Klein–Gordon levels of a spinless particle in the Gaussian well, from both sides

In the continuum in three dimensions (ħ = c = 1, unit mass), (E − V)²ψ = (1 − ∇²)ψ with V = −0.3e^(−0.02r²). Bound the lowest positive E for ℓ = 0, ℓ = 1 and ℓ = 2. Errors are relative to the binding energy 1 − E.

Bounds are rounded outwards (lower ones down, upper ones up). Errors come from the printed numbers.

In each sector, and for any φ(r), completing a square gives 1 − ∇² ≥ M = 1 + φ′ + (2ℓ + 2)φ/r − φ². A solution needs (E − V)² ≥ M somewhere, and V ≤ 0, so E ≥ inf L with L = V + √M. From above, a trial energy E < 1 is at or above the level once ⟨(E − V)²⟩ ≥ 1 + ⟨p²⟩ in some state, so any reduced radial function u gives E ≤ ⟨V⟩ + √(1 + ⟨p²⟩ − ⟨V²⟩ + ⟨V⟩²). From a simple start, and with coefficients from convex optimization, each step adds the term that does best and can be rounded and proved in interval arithmetic, with near ties going to the shorter formula. A few of the others, picked by rank, are compared with it, using unrounded and uncertified optima. The tables give L at a few radii, the lower bound's error, and the time to round and prove it. Errors are measured from the middle of a validated node count's interval.

Take ℓ = 0.
1. With φ = 0.3, M = 0.6/r + 0.91 and L ≥ 0.802, tightest at r ≈ 3.1.
2. Adding r/(100 + r²) removes 92% of the error. That gain would be 86% as large with r/√(25 + r²) and 31% with r/(1 + r). The constant drops out. With φ = 10.3r/(100 + r²), M = 1 + 30.9/(100 + r²) − 126.69r²/(100 + r²)² and L ≥ 0.8384, tightest at r ≈ 3.9.
3. Adding r/√(100 + r²) removes 68% of the error. That gain would be 95% as large with r/(25 + r²) and under 1% with e^(−r). With φ = 6.6r/(100 + r²) + 0.36r/√(100 + r²), M = 1 + 1.08/√(100 + r²) + 19.8/(100 + r²) − 0.1296r²/(100 + r²) − 5.112r²/(100 + r²)^(3/2) − 56.76r²/(100 + r²)² and L ≥ 0.84049, tightest at r ≈ 3.8.
4. Adding r/√(25 + r²) removes 77% of the error. That gain would be 92% as large with r/(25 + r²) and under 1% with e^(−r). With φ = 8r/(100 + r²) + 0.376r/√(100 + r²) − 0.0839r/√(25 + r²), φ′ + 2φ/r = 8(300 + r²)/(100 + r²)² + 0.752(150 + r²)/(100 + r²)^(3/2) − 0.0839(75 + 2r²)/(25 + r²)^(3/2) and L ≥ 0.84124, tightest at r ≈ 0 and 4.6.
A node count gives 0.84146370 < E < 0.84146371.
step | L(0.8) | L(2) | L(3.6) | L(5.5) | L(9) | error | time
1 | 0.992 | 0.823 | 0.806 | 0.846 | 0.929 | 25% | 10 ms
2 | 0.8436 | 0.8412 | 0.8385 | 0.8418 | 0.8666 | 1.9% | 40 ms
3 | 0.84256 | 0.84156 | 0.84051 | 0.84182 | 0.84688 | 0.61% | 80 ms
4 | 0.84132 | 0.84149 | 0.84135 | 0.84139 | 0.84307 | 0.14% | 0.2 s
u = r e^(−0.35r) has ⟨p²⟩ = 49/400 = 0.1225, ⟨V⟩ ≈ −0.20595 and ⟨V²⟩ ≈ 0.04767, so the root is about 1.05700 and E ≤ 0.8511 (6.1%). u = r e^(−0.807√(r² + 64)) has ⟨p²⟩ ≈ 0.126979306, ⟨V⟩ ≈ −0.218709426 and ⟨V²⟩ ≈ 0.050825492, so the root is about 1.060182827 and E ≤ 0.8414735 (0.0062%). The Schrödinger level, near 0.84475 with its rest mass, is too high by about 2.1%.

Take ℓ = 1.
1. With φ = 0.4, M = 1.6/r + 0.84 and L ≥ 0.8933, tightest at r ≈ 4.5.
2. Adding r/(100 + r²) removes 89% of the error. That gain would be 85% as large with r e^(−0.1r). The constant drops out. With φ = 10.3r/(100 + r²), M = 1 + 51.5/(100 + r²) − 126.69r²/(100 + r²)² and L ≥ 0.9175, tightest at r ≈ 5.4.
3. Adding r/(25 + r²) removes 62% of the error. That gain would be 84% as large with r/√(100 + r²). With φ = 11.2r/(100 + r²) − 0.36r/(25 + r²), M = 1 − 1.8/(25 + r²) + 56/(100 + r²) + 0.5904r²/(25 + r²)² + 8.064r²/((100 + r²)(25 + r²)) − 147.84r²/(100 + r²)² and L ≥ 0.9194, tightest at r ≈ 5.8.
A node count gives 0.920572 < E < 0.920573.
step | L(2) | L(3.4) | L(5.2) | L(7.5) | L(10) | error | time
1 | 1.0037 | 0.9067 | 0.8966 | 0.9289 | 0.9594 | 34% | 20 ms
2 | 0.9265 | 0.9212 | 0.9176 | 0.9213 | 0.9293 | 3.9% | 30 ms
3 | 0.9211 | 0.9210 | 0.9196 | 0.9206 | 0.9248 | 1.5% | 90 ms
u = r² e^(−0.42r) has ⟨p²⟩ = 0.1764, ⟨V⟩ ≈ −0.15639 and ⟨V²⟩ ≈ 0.03002, so the root is about 1.08205 and E ≤ 0.9257 (6.5%). u = r² e^(−0.76√(r² + 64)) has ⟨p²⟩ ≈ 0.183311, ⟨V⟩ ≈ −0.165371 and ⟨V²⟩ ≈ 0.031156, so the root is about 1.086049 and E ≤ 0.92068 (0.14%).

Take ℓ = 2.
1. With φ = 0.32, M = 1.92/r + 0.8976 and L ≥ 0.9474, tightest at r ≈ 4.8 and ∞.
2. Adding r e^(−0.1r) removes 89% of the error. That gain would be 97% as large with r/(100 + r²). The constant drops out. With φ = 0.128r e^(−0.1r), M = 1 + 0.896e^(−0.1r) − 0.0128r e^(−0.1r) − 0.016384r²e^(−0.2r) and L ≥ 0.9813, tightest at r ≈ 5.4.
3. Adding r/(2 + r) removes 45% of the error. That gain would be 83% as large with r/√(25 + r²). With φ = 0.16r e^(−0.1r) − 0.133r/(2 + r), M = 1 + 1.12e^(−0.1r) − 0.016r e^(−0.1r) − 0.0256r²e^(−0.2r) − 0.931/(2 + r) + 0.04256r²e^(−0.1r)/(2 + r) + 0.133r/(2 + r)² − 0.017689r²/(2 + r)² and L ≥ 0.9832, tightest at r ≈ 5.7 and 16.
A node count gives 0.985541 < E < 0.985542.
step | L(3) | L(5) | L(7.2) | L(10) | L(20) | error | time
1 | 0.9894 | 0.9501 | 0.9726 | 1.0032 | 0.9967 | 264% | 10 ms
2 | 0.9962 | 0.9816 | 0.9845 | 0.9893 | 0.9830 | 29% | 40 ms
3 | 0.9935 | 0.9838 | 0.9848 | 0.9873 | 0.9868 | 16% | 90 ms
u = r³ e^(−0.43r) has ⟨p²⟩ = 0.1849, ⟨V⟩ ≈ −0.09942 and ⟨V²⟩ ≈ 0.01455, so the root is about 1.08639 and E ≤ 0.9870 (10%). u = r^3.87 e^(−0.568r) has ⟨p²⟩ ≈ 0.196292, ⟨V⟩ ≈ −0.106139 and ⟨V²⟩ ≈ 0.015300, so the root is about 1.091905 and E ≤ 0.98577 (1.6%).

Without the node counts, the best bounds above put the steps from one of these levels to the next between 0.0779 and 0.0795, and between 0.0625 and 0.0664.